A sum of squares for a multi-spin Ising model in a transverse field on an infinite chain with second-neighbour bonds

Each site has a spin ½ with Pauli matrices X, Y, Z, and a string is a product of these. H is the sum of h over all shifts of the site numbers. Enclose the ground-state energy per site, e₀, for
  (a) h = Z₁Z₂Z₃ − 4X₁
  (b) h = Z₁Z₂Z₃ − 2X₁
  (c) h = Z₁Z₂Z₃ − X₁

Bounds are rounded outwards (lower ones down, upper ones up). Unless stated otherwise, percentages come from the rounded numbers as printed.

(a) Giving each term its own lowest eigenvalue, e₀ ≥ −5. The aim is to write the energy as a constant plus squares A†A, whose means cannot be negative. H is unchanged by shifts. Average the ground state over them, and write ≃ between operators that then have equal means. In A†A, two strings with real coefficients leave a cross term only if they commute, and a relative factor i reverses that. Take
  A₁ = 6 + 2Z₂Z₃Z₄ − 6X₂ + iY₁Z₂Z₃ − iZ₂Y₃Z₄
    A₁†A₁ = 78 + 24Z₂Z₃Z₄ − 72X₂ − 4X₃ − 12Y₁Y₂Z₃ + 12Y₂Y₃Z₄ ≃ 78 + 24Z₁Z₂Z₃ − 76X₁
Let W = A₁†A₁, and compare it with the energy term by term:
operator | coefficient in W | in 24h
Z₁Z₂Z₃ | 24 | 24
X₁ | −76 | −96
1 | 78 | 0
So 24h ≃ W − 78 − 20X₁. As ⟨W⟩ ≥ 0 and no string's mean exceeds 1 in size, e₀ ≥ (−78 − 20)/24 = −49/12 ≥ −4.0834.

For an upper bound, take the state with X₁ = X₂ = 1, repeated every two sites. Only products of the fixed strings have nonzero means, so ⟨Z₁Z₂Z₃⟩ = ⟨Z₂Z₃Z₄⟩ = 0. The terms of h and of its shift by 1 give e₀ ≤ [−4 − 4]/2 = −4.

Hence −4.0834 ≤ e₀ ≤ −4, a gap of 2.1% of the trial energy's depth below the spectrum's mean (at 0). A ring of 12 sites gives −4.042 (uncertified).

(b) Term by term, e₀ ≥ −3. Average as before. Take
  A₁ = 10 + 6Z₁Z₂Z₃ − 10X₃ − 3iZ₁Y₂Z₃ + 3iZ₂Z₃Y₄
    A₁†A₁ = 254 + 120Z₁Z₂Z₃ − 200X₃ − 36X₂ + 60Z₁Y₂Y₃ − 60Z₂Y₃Y₄ ≃ 254 + 120Z₁Z₂Z₃ − 236X₁
Let W = A₁†A₁:
operator | in W | in 120h
Z₁Z₂Z₃ | 120 | 120
X₁ | −236 | −240
1 | 254 | 0
So 120h ≃ W − 254 − 4X₁. Thus e₀ ≥ (−254 − 4)/120 = −2.15.

For an upper bound, start from the state with X₁ = X₂ = 1, repeated every two sites. With c = cos θ and s = sin θ, U = exp(iθG/2) has U†PU = cP + i·sPG if P anticommutes with G. Apply U, with all its repeats, in turn for
  G = Z₁Y₂Z₃, c₁ = 40/41, s₁ = −9/41
  G = Z₂Y₃Z₄, c₂ = 40/41, s₂ = −9/41
Only products of the fixed strings have nonzero means in the starting state, so ⟨Z₁Z₂Z₃⟩ = s₁c₂² = −14400/68921, ⟨X₁⟩ = c₁²c₂ = 64000/68921, ⟨Z₂Z₃Z₄⟩ = c₁²s₂ = −14400/68921, ⟨X₂⟩ = c₁c₂² = 64000/68921. The terms of h and of its shift by 1 give e₀ ≤ [−14400/68921 − 2·(64000/68921) − 14400/68921 − 2·(64000/68921)]/2 ≤ −2.0661.

Hence −2.15 ≤ e₀ ≤ −2.0661, a gap of 4.1% of the trial energy's depth below the spectrum's mean (at 0). A ring of 12 sites gives −2.086.

(c) Term by term, e₀ ≥ −2. Average as before. Take
  A₁ = Z₁Z₂Z₃ − Z₂Z₃Z₄ − 3iZ₁Z₂Y₃ + 3iZ₂Y₃Z₄ − iZ₂Z₃Y₄
    A₁†A₁ = 21 − 20Z₁Z₄ − 12X₃ + 12Z₁X₃Z₄ + 2X₄ − 6X₃X₄ ≃ 21 − 20Z₁Z₄ − 10X₁ + 12Z₁X₃Z₄ − 6X₁X₂
  A₂ = 5 + 6Z₁Z₂Z₃ − 3X₃ − X₄ − 3iZ₁Y₂Z₃ + 3iZ₂Z₃Y₄ + 2Z₁Z₄
    A₂†A₂ = 93 + 60Z₁Z₂Z₃ − 30X₃ − 10X₄ + 20Z₁Z₄ − 36X₂ + 30Z₂Z₃Z₄ + 6X₃X₄ + 18Z₁Y₂Y₃ − 18Z₂Y₃Y₄ − 12Z₁X₃Z₄ ≃ 93 + 90Z₁Z₂Z₃ − 76X₁ + 20Z₁Z₄ + 6X₁X₂ − 12Z₁X₃Z₄
Let W = A₁†A₁ + A₂†A₂:
operator | in W | in 90h
Z₁Z₂Z₃ | 90 | 90
X₁ | −10 − 76 = −86 | −90
Z₁Z₄ | −20 + 20 = 0 | 0
Z₁X₃Z₄ | 12 − 12 = 0 | 0
X₁X₂ | −6 + 6 = 0 | 0
1 | 21 + 93 = 114 | 0
So 90h ≃ W − 114 − 4X₁. Thus e₀ ≥ (−114 − 4)/90 = −59/45 ≥ −1.3112.

For an upper bound, take the state (unnormalized, with Z = 1 on ↑), repeated every two sites:
  |↑↑⟩ + |↑↓⟩ + |↓↑⟩ + 6|↓↓⟩ on sites 2 and 3, with ⟨X₂⟩ = ⟨X₃⟩ = 14/39, ⟨Z₂⟩ = ⟨Z₃⟩ = −35/39, ⟨Z₂Z₃⟩ = 35/39
A term's mean is the product of its parts' means in the blocks. The terms of h and of its shift by 1 give e₀ ≤ [(−35/39)·(35/39) − 14/39 + (35/39)·(−35/39) − 14/39]/2 = −1771/1521 ≤ −1.1643.

Hence −1.3112 ≤ e₀ ≤ −1.1643, a gap of 13% of the trial energy's depth below the spectrum's mean (at 0). A ring of 12 sites gives −1.210. Of the unrounded lower bound's slack in that ring, in shares rounded to add up, the squares in turn hold 32%, 51%, and the leftover terms 17%.